Proving Temple's hypothesis for ¹A₁, ³B₂ and ³A₁ in HeH₃³⁺ (T shape, R = 1.5 bohr)

Two electrons move in the continuum around fixed nuclei: H(1), H(2) and H(3) are each a distance R from He, with H(1) and H(2) opposite and H(3) at right angles to them, where R = 1.5. In atomic units Ĥ = h₁ + h₂ + 1/r₁₂, with h = −∇²/2 − 2/r_He − 1/r_H(1) − 1/r_H(2) − 1/r_H(3). Energies omit the nuclear repulsion, 3·2/1.5 + 2·1/2.121 + 1/3 ≈ 5.276. The point group is C2v, with He at (0, 0, −0.30), H(1) at (0, 1.50, −0.30), H(2) at (0, −1.50, −0.30) and H(3) at (0, 0, 1.20). In each of the sectors ¹A₁ (totally symmetric), ³B₂ (transforming like y) and ³A₁, the levels are E₀ ≤ E₁ ≤ …, with each multiplet counted once. How much repulsion must a bound on E₁ keep for Temple's inequality to bound E₀?

Bounds are rounded outwards (lower ones and ρ down, upper ones up). Gaps and widths come from the printed numbers, and the gaps are rounded up.

For a normalized ψ of K symmetrized correlated Gaussians, λ = ⟨Ĥ⟩ is an upper bound and r = (Ĥ − λ)ψ is the residual. If λ < ρ ≤ E₁, then (Ĥ − E₀)(Ĥ − ρ) ≥ 0, which gives Temple's E₀ ≥ λ − ‖r‖²/(ρ − λ). Even with half its kinetic energy, h is certified to stay above −6.4. So with T the electrons' kinetic energy and any s > 0, Ĥ + c ≥ (T + s)/2 for c = 12.8 + s/2. Dividing the product by Ĥ + c discounts the residual's short wavelengths, and gives the weighted bound E₀ ≥ λ − μ(ρ + c)/(ρ − λ) for a certified μ ≥ 2⟨r|(T + s)⁻¹|r⟩. Both norms are rounded up far enough to cover the rounding of λ.

The states of h below −0.57 are counted by the eigenvalues above 1 of its Birman–Schwinger kernel. Expanding that in 2024 Sturmians, with a bound on the rest, shows that eigenvalue number 31 is at most 0.976, so there are only 30: 13×a₁ + 7×b₂ + 7×b₁ + 3×a₂. Gaussian orbitals |i⟩ approximate those, and 3×b₂ + 6×a₁ + 3×b₁ + a₂ more, marked °, allow for correlation. Bounds on their residuals prove h ≥ Σ eᵢ|i⟩⟨i| − 0.57(1 − P), where P projects on all 43. These are the main ones used below, with their radius about the centre of charge, their mean inverse distance from each kind of centre (which shows where they sit) and their e:

orbital | √⟨r²⟩ | ⟨1/r_He⟩ | ⟨1/r_H(1)⟩ | ⟨1/r_H(3)⟩ | e
1a₁ | 0.877 | 1.99 | 0.68 | 0.72 | −4.023
1b₂ | 1.66 | 0.74 | 0.87 | 0.53 | −2.454
2a₁ | 1.55 | 0.83 | 0.50 | 1.24 | −2.368
3a₁ | 2.01 | 0.80 | 0.78 | 0.47 | −1.979
4a₁ | 2.3 | 0.58 | 0.53 | 0.49 | −1.485
2b₂ | 2.5 | 0.48 | 0.48 | 0.52 | −1.342
3b₂ | 3.3 | 0.43 | 0.42 | 0.34 | −1.151
6a₁ | 3.3 | 0.44 | 0.33 | 0.50 | −1.146
7a₁ | 4.0 | 0.40 | 0.35 | 0.28 | −0.981
4b₂ | 3.4 | 0.36 | 0.41 | 0.34 | −0.858
8a₁ | 3.6 | 0.33 | 0.34 | 0.34 | −0.830
6b₂ | 4.7 | 0.28 | 0.27 | 0.29 | −0.751
12a₁ | 5.7 | 0.26 | 0.21 | 0.29 | −0.677
13a₁ | 6.6 | 0.24 | 0.21 | 0.19 | −0.600
9b₂° | 3.1 | 0.63 | 0.52 | 0.56 | −0.325
17a₁° | 2.9 | 0.93 | 0.54 | 0.72 | −0.133
18a₁° | 3.1 | 1.63 | 0.64 | 0.54 | −0.057

Without repulsion a configuration has its bare energy, the sum of its e. A state with an electron outside P is only known to lie above −4.023 − 0.57 = −4.593, a ceiling on every bound from these orbitals. Bazley's projection restores part of the repulsion: by Cauchy–Schwarz, 1/r₁₂ is at least the operator that is (Q r₁₂ Q)⁻¹ on a set Q of configurations and 0 elsewhere, so that replacement lowers every level. A bound is set either by an eigenvalue of the matrix inside Q or by something left outside. Q starts from the lowest two configurations. Each later step adds the lowest one outside if that holds the bound down, and otherwise the one that gains most at that step. The first few give a certificate: with their bare energies D on a diagonal and a rounded matrix M ≥ Q r₁₂ Q, completing squares in D + M⁻¹ − x leaves as many negative ones as there are eigenvalues below x. That is done with the exact M⁻¹ and shown rounded, without terms under 0.0005, and rounding M and x can leave it a little below the table's row for the same configurations. The conclusions use each table's last row, and not these short certificates. Each table also shows how far below λ the two bounds on E₀ fall with that ρ, rounded up.

¹A₁ has 19·20/2 (a₁⊗a₁) + 10·11/2 (b₂⊗b₂) + 10·11/2 (b₁⊗b₁) + 4·5/2 (a₂⊗a₂) = 310 configurations. With K = 256 (100 s), λ = −6.9306211, ‖r‖² = 0.0768, s = 2, c = 13.8 and μ = 2.81×10⁻⁶.

added to Q | its bare energy | ρ set by | ρ | ρ − λ | Temple gap | weighted gap
nothing |  | 1a₁ 2a₁ | −6.391 | 0.5396211 | 0.143 | 0.0000386
(1a₁)² | −4.023 − 4.023 = −8.046 | 1a₁ 2a₁ | −6.391 | 0.5396211 | 0.143 | 0.0000386
1a₁ 2a₁ | −4.023 − 2.368 = −6.391 | 1a₁ 3a₁ | −6.002 | 0.9286211 | 0.0828 | 0.0000236
1a₁ 3a₁ | −4.023 − 1.979 = −6.002 | Q's matrix | −5.744 | 1.1866211 | 0.0648 | 0.0000191
1a₁ 6a₁ | −4.023 − 1.146 = −5.169 | Q's matrix | −5.726 | 1.2046211 | 0.0638 | 0.0000189
1a₁ 17a₁° | −4.023 − 0.133 = −4.156 | Q's matrix | −5.716 | 1.2146211 | 0.0633 | 0.0000188
1a₁ 12a₁ | −4.023 − 0.677 = −4.700 | Q's matrix | −5.706 | 1.2246211 | 0.0628 | 0.0000186
all 310 |  | Q's matrix | −5.663 | 1.2676211 | 0.0606 | 0.0000181

Dropping the repulsion already gives ρ > λ. For the first three, with x = −5.745:

rows of M | rows of M⁻¹, to four decimals | diagonal of D + M⁻¹ − x
1.085  −0.184  −0.316 | 0.9860  0.1098  0.1569 | −1.3150
−0.184  1.597  0.039 | 0.1098  0.6387  0.0050 | −0.0073
−0.316  0.039  1.959 | 0.1569  0.0050  0.5357 | 0.2787

The quadratic form is about −1.315(v₁ − 0.083v₂ − 0.119v₃)² + 0.297(v₃ + 0.061v₂)² + 0.0008v₂². Outside Q nothing is below 1a₁ 4a₁ at −5.508, so E₁ ≥ −5.745, against the table's −5.744.

³B₂ has 19·10 (a₁⊗b₂) + 10·4 (b₁⊗a₂) = 230 configurations. With K = 256 (100 s), λ = −5.8803086, ‖r‖² = 0.0590, s = 2, c = 13.8 and μ = 4.12×10⁻⁶.

added to Q | its bare energy | ρ set by | ρ | ρ − λ | Temple gap | weighted gap
nothing |  | 1a₁ 2b₂ | −5.365 | 0.5153086 | 0.115 | 0.0000675
1a₁ 1b₂ | −4.023 − 2.454 = −6.477 | 1a₁ 2b₂ | −5.365 | 0.5153086 | 0.115 | 0.0000675
1a₁ 2b₂ | −4.023 − 1.342 = −5.365 | 1a₁ 3b₂ | −5.174 | 0.7063086 | 0.0836 | 0.0000504
1a₁ 3b₂ | −4.023 − 1.151 = −5.174 | Q's matrix | −4.962 | 0.9183086 | 0.0643 | 0.0000397
1a₁ 6b₂ | −4.023 − 0.751 = −4.774 | Q's matrix | −4.956 | 0.9243086 | 0.0639 | 0.0000395
1a₁ 9b₂° | −4.023 − 0.325 = −4.348 | Q's matrix | −4.948 | 0.9323086 | 0.0633 | 0.0000392
1b₂ 8a₁ | −2.454 − 0.830 = −3.284 | Q's matrix | −4.947 | 0.9333086 | 0.0633 | 0.0000391
all 230 |  | Q's matrix | −4.936 | 0.9443086 | 0.0625 | 0.0000387

Dropping the repulsion already gives ρ > λ. For the first three, with x = −4.963:

rows of M | rows of M⁻¹, to four decimals | diagonal of D + M⁻¹ − x
1.869  −0.051  −0.365 | 0.5474  0.0087  0.0620 | −0.9666
−0.051  2.478  0.102 | 0.0087  0.4042  −0.0119 | 0.0022
−0.365  0.102  3.208 | 0.0620  −0.0119  0.3192 | 0.1082

The quadratic form is about −0.967(v₁ − 0.009v₂ − 0.064v₃)² + 0.112(v₃ − 0.101v₂)² + 0.0012v₂². Outside Q nothing is below 1a₁ 4b₂ at −4.881, so E₁ ≥ −4.963, against the table's −4.962.

³A₁ has 19·18/2 (a₁⊗a₁) + 10·9/2 (b₂⊗b₂) + 10·9/2 (b₁⊗b₁) + 4·3/2 (a₂⊗a₂) = 267 configurations. With K = 256 (100 s), λ = −5.790749, ‖r‖² = 0.0877, s = 2, c = 13.8 and μ = 9.43×10⁻⁶.

added to Q | its bare energy | ρ set by | ρ | ρ − λ | Temple gap | weighted gap
nothing |  | 1a₁ 3a₁ | −6.002 | −0.211251 | no bound | no bound
1a₁ 2a₁ | −4.023 − 2.368 = −6.391 | Q's matrix | −5.851 | −0.060251 | no bound | no bound
1a₁ 3a₁ | −4.023 − 1.979 = −6.002 | Q's matrix | −5.512 | 0.278749 | 0.315 | 0.000281
1a₁ 7a₁ | −4.023 − 0.981 = −5.004 | 1a₁ 4a₁ | −5.508 | 0.282749 | 0.311 | 0.000277
1a₁ 4a₁ | −4.023 − 1.485 = −5.508 | Q's matrix | −5.503 | 0.287749 | 0.305 | 0.000272
1a₁ 18a₁° | −4.023 − 0.057 = −4.080 | Q's matrix | −5.499 | 0.291749 | 0.301 | 0.000269
1a₁ 13a₁ | −4.023 − 0.600 = −4.623 | Q's matrix | −5.495 | 0.295749 | 0.297 | 0.000265
all 267 |  | Q's matrix | −5.471 | 0.319749 | 0.275 | 0.000246

In this order it takes two configurations to lift ρ above λ. For the first three, with x = −5.504:

rows of M | rows of M⁻¹, to four decimals | diagonal of D + M⁻¹ − x
1.851  −0.022  −0.021 | 0.5404  0.0067  0.0038 | −0.3466
−0.022  2.040  −0.460 | 0.0067  0.5041  0.0613 | 0.0061
−0.021  −0.460  3.786 | 0.0038  0.0613  0.2716 | 0.7716

The quadratic form is about 0.772(v₃ + 0.005v₁ + 0.079v₂)² − 0.347(v₁ − 0.018v₂)² + 0.0013v₂². Outside Q nothing is below 1a₁ 4a₁ at −5.508, so E₁ ≥ −5.508.

Below, E₀ is enclosed by λ and the smallest gap. Separate Ritz calculations bound E₁ from above. The width of E₀'s enclosure is given relative to the ionization energy (the ion's ground energy, from a separate trial function, less this level's upper bound: −4.021 + 6.930 = 2.909 for ¹A₁, −4.021 + 5.880 = 1.859 for ³B₂, −4.021 + 5.790 = 1.769 for ³A₁).

sector | leading configurations of E₀ → E₁ (uncertified) | E₀ | width | E₁ | E₁ − E₀
¹A₁ | (1a₁)² (94%) → 1a₁ 2a₁ (90%) | [−6.9306392, −6.9306211] | 0.00062% | [−5.663, −5.630] | [1.267, 1.301]
³B₂ | 1a₁ 1b₂ (98%) → 1a₁ 2b₂ (94%) | [−5.8803473, −5.8803086] | 0.0021% | [−4.936, −4.926] | [0.944, 0.955]
³A₁ | 1a₁ 2a₁ (98%) → 1a₁ 3a₁ (97%) | [−5.790995, −5.790749] | 0.014% | [−5.471, −5.459] | [0.319, 0.332]

The second Ritz value of ψ's Gaussians, −5.626 in ¹A₁, −4.890 in ³B₂ and −5.452 in ³A₁, is above E₁ and would be a false ρ. The lowest triplet is ³B₂, as the same methods give ³A₁ ≥ −5.790995, ³B₁ ≥ −5.387 and ³A₂ ≥ −4.870.